Order of two Bloch levels at k = (1/2, 1/2, 0) in a body-centred tetragonal lattice with space group I4/mmm

A particle in the infinite continuum has H = −∇² + V, with

V = −0.4 C₁
C₁ = cos x cos z + cos y cos z

The coordinates are the phases bᵢ·r of the conventional cell's reciprocal basis, so ∇² = ∂x² + ∂y² + 0.25∂z², with energies in units of ħ²b₁²/2m. Reciprocal vectors G = (h, j, l) have integer entries with h + j + l even, and |G|² = h² + j² + 0.25l².

At Bloch vector k = (1/2, 1/2, 0), sector A is even under (x, y, z) → (−y, −x, z), (y, x, z) and (x, y, −z). Sector B is even under (x, y, −z), and odd under (−y, −x, z) and (−x, −y, z). Bound their lowest levels, E_A and E_B, and Δ = E_B − E_A.

Bounds are rounded outwards (lower ones down, upper ones up). Percentages, and bounds on Δ for this V, come from the printed numbers.

Term by term, V ≥ v = −(0.4×2) = −0.8.

Sector A has symmetrized waves of kinetic energy 0.5, 0.75, 1.5, …, of which six are needed.

function | kinetic energy t | mean square
f₁ = cos(x/2 + y/2) | 0.5 | 1/2
f₂ = cos(x/2 − y/2) cos z | 0.75 | 1/4
f₃ = cos(x/2 + y/2) cos 2z | 1.5 | 1/4
f₄ = cos(3x/2 − y/2) + cos(x/2 − 3y/2) | 2.5 | 1
f₅ = cos(3x/2 + y/2) cos z + cos(x/2 + 3y/2) cos z | 2.75 | 1/2
f₆ = cos(3x/2 − y/2) cos 2z + cos(x/2 − 3y/2) cos 2z | 3.5 | 1/2

C₁f₁ = f₂ + (1/2) f₅
Vf₁ = −0.4 f₂ − 0.2 f₅
C₁f₂ = (1/2) f₁ + (1/2) f₃ + (1/4) f₄ + (1/4) f₆
Vf₂ = −0.2 f₁ − 0.2 f₃ − 0.1 f₄ − 0.1 f₆

So f₁ has energy θ = 0.5, and squared couplings (after normalization) w₂ = 0.4²/2 = 0.08 and w₅ = 0.2² = 0.04. Orthogonal to f₁ and f₂, H ≥ t + v ≥ 1.5 − 0.8 = 0.7. So E = 0.257 is a lower bound if the Schur complement of H − E on f₁ and f₂ is nonnegative. Each other function lowers that by at most the product of its couplings over t + v − E, which leaves 1/2 × [[a, b], [b, c]], with
a = 0.243 − 0.04/1.693 ≥ 0.2193
c = 0.2465 − 0.02/0.443 − 0.02/1.443 − 0.01/2.443 ≥ 0.1833
b = −0.2
As a > 0 and ac ≥ b², E_A ≥ 0.257. From above, f₁ + u f₂ has energy (0.5 − 0.4 u + 0.375 u²)/(1 + 0.5 u²), and u = 0.92 gives E_A ≤ 0.316.

Sector B starts at t = 0.5, 1.5, 2.5, …, of which nine are needed.

function | t | mean square
g₁ = sin(x/2 + y/2) | 0.5 | 1/2
g₂ = sin(x/2 + y/2) cos 2z | 1.5 | 1/4
g₃ = sin(3x/2 − y/2) − sin(x/2 − 3y/2) | 2.5 | 1
g₄ = sin(3x/2 + y/2) cos z + sin(x/2 + 3y/2) cos z | 2.75 | 1/2
g₅ = sin(3x/2 − y/2) cos 2z − sin(x/2 − 3y/2) cos 2z | 3.5 | 1/2
g₆ = sin(3x/2 + 3y/2) | 4.5 | 1/2
g₇ = sin(3x/2 + 3y/2) cos 2z | 5.5 | 1/4
g₈ = sin(5x/2 + y/2) + sin(x/2 + 5y/2) | 6.5 | 1
g₉ = sin(5x/2 + y/2) cos 2z + sin(x/2 + 5y/2) cos 2z | 7.5 | 1/2

C₁g₁ = (1/2) g₄
Vg₁ = −0.2 g₄
C₁g₄ = (1/2) g₁ + (1/2) g₂ + (1/4) g₃ + (1/4) g₅ + (1/2) g₆ + (1/2) g₇ + (1/4) g₈ + (1/4) g₉
Vg₄ = −0.2 g₁ − 0.2 g₂ − 0.1 g₃ − 0.1 g₅ − 0.2 g₆ − 0.2 g₇ − 0.1 g₈ − 0.1 g₉

Here θ = 0.5, and w₄ = 0.2² = 0.04. Keeping g₁ and g₄, with E = 0.4812 below 1.5 − 0.8:
a = 0.0188
c = 2.2688 − 0.02/0.2188 − 0.02/1.2188 − 0.01/2.2188 − 0.04/3.2188 − 0.02/4.2188 − 0.02/5.2188 − 0.01/6.2188 ≥ 2.13386
b = −0.2
As a > 0 and ac ≥ b², E_B ≥ 0.4812. From above, g₁ + u g₄ has energy (0.5 − 0.4 u + 2.75 u²)/(1 + u²), and u = 0.088 gives E_B ≤ 0.4824.

So far 0.1652 ≤ Δ ≤ 0.2254, which already puts A lower. Now let P project on a sector's n functions of least kinetic energy, listed above or not. Ritz's upper bound ignores the rest. Schur's lower bound keeps the couplings to them, but lowers V to −0.8 among them. Aronszajn's lowers W = V + 0.8 ≥ 0 to WP(PWP)⁻¹PW, and also bounds the second level, which Temple's inequality needs.

sector | n | Ritz (upper) | Schur | Aronszajn | Temple | (upper − best lower)/splitting | time
A | 1 | 0.50 | −0.18 | −0.09 | −0.65 | 296% | 5 ms
A | 3 | 0.306 | 0.274 | 0.276 | 0.211 | 15% | 4 ms
A | 7 | 0.28308 | 0.28277 | 0.28279 | 0.28102 | 0.15% | 5 ms
A | 17 | 0.282836 | 0.282823 | 0.282823 | 0.282698 | 0.0065% | 5 ms
A | 39 | 0.28282424 | 0.28282423 | 0.28282423 | 0.28282419 | 5.0×10⁻⁶% | 7 ms
B | 1 | 0.500 | 0.472 | 0.473 | 0.299 | 14% | 2 ms
B | 3 | 0.500 | 0.472 | 0.474 | 0.458 | 13% | 2 ms
B | 7 | 0.482024 | 0.481940 | 0.481941 | 0.481614 | 0.042% | 2 ms
B | 18 | 0.48195112 | 0.48195106 | 0.48195106 | 0.48195065 | 3.0×10⁻⁵% | 3 ms

Hence 0.19912682 ≤ Δ ≤ 0.19912689, and A is lower. Among all the levels at this k (uncertified), E_A is band 1 and E_B is band 2.

First-order perturbation theory gives Δ = 0, missing the splitting. Second order gives 0.5 − 0.08/0.25 − 0.04/2.25 ≈ 0.16222 for A, which is provably too low, by about 61% of |Δ|. For B it gives 0.5 − 0.04/2.25 ≈ 0.48222, which is provably too high, by about 0.14% of |Δ|.

With λV in place of V, the two unrounded second-order sums predict Δ ≈ 0.32 λ².

λ | predicted | certified Δ
−1 | 0.320 | [0.199, 0.200]
0.25 | 0.0200 | [0.0188, 0.0189]
0.5 | 0.0800 | [0.0660, 0.0661]
1 | 0.320 | [0.199, 0.200]
2 | 1.28 | [0.518, 0.519]
4 | 5.12 | [1.17, 1.18]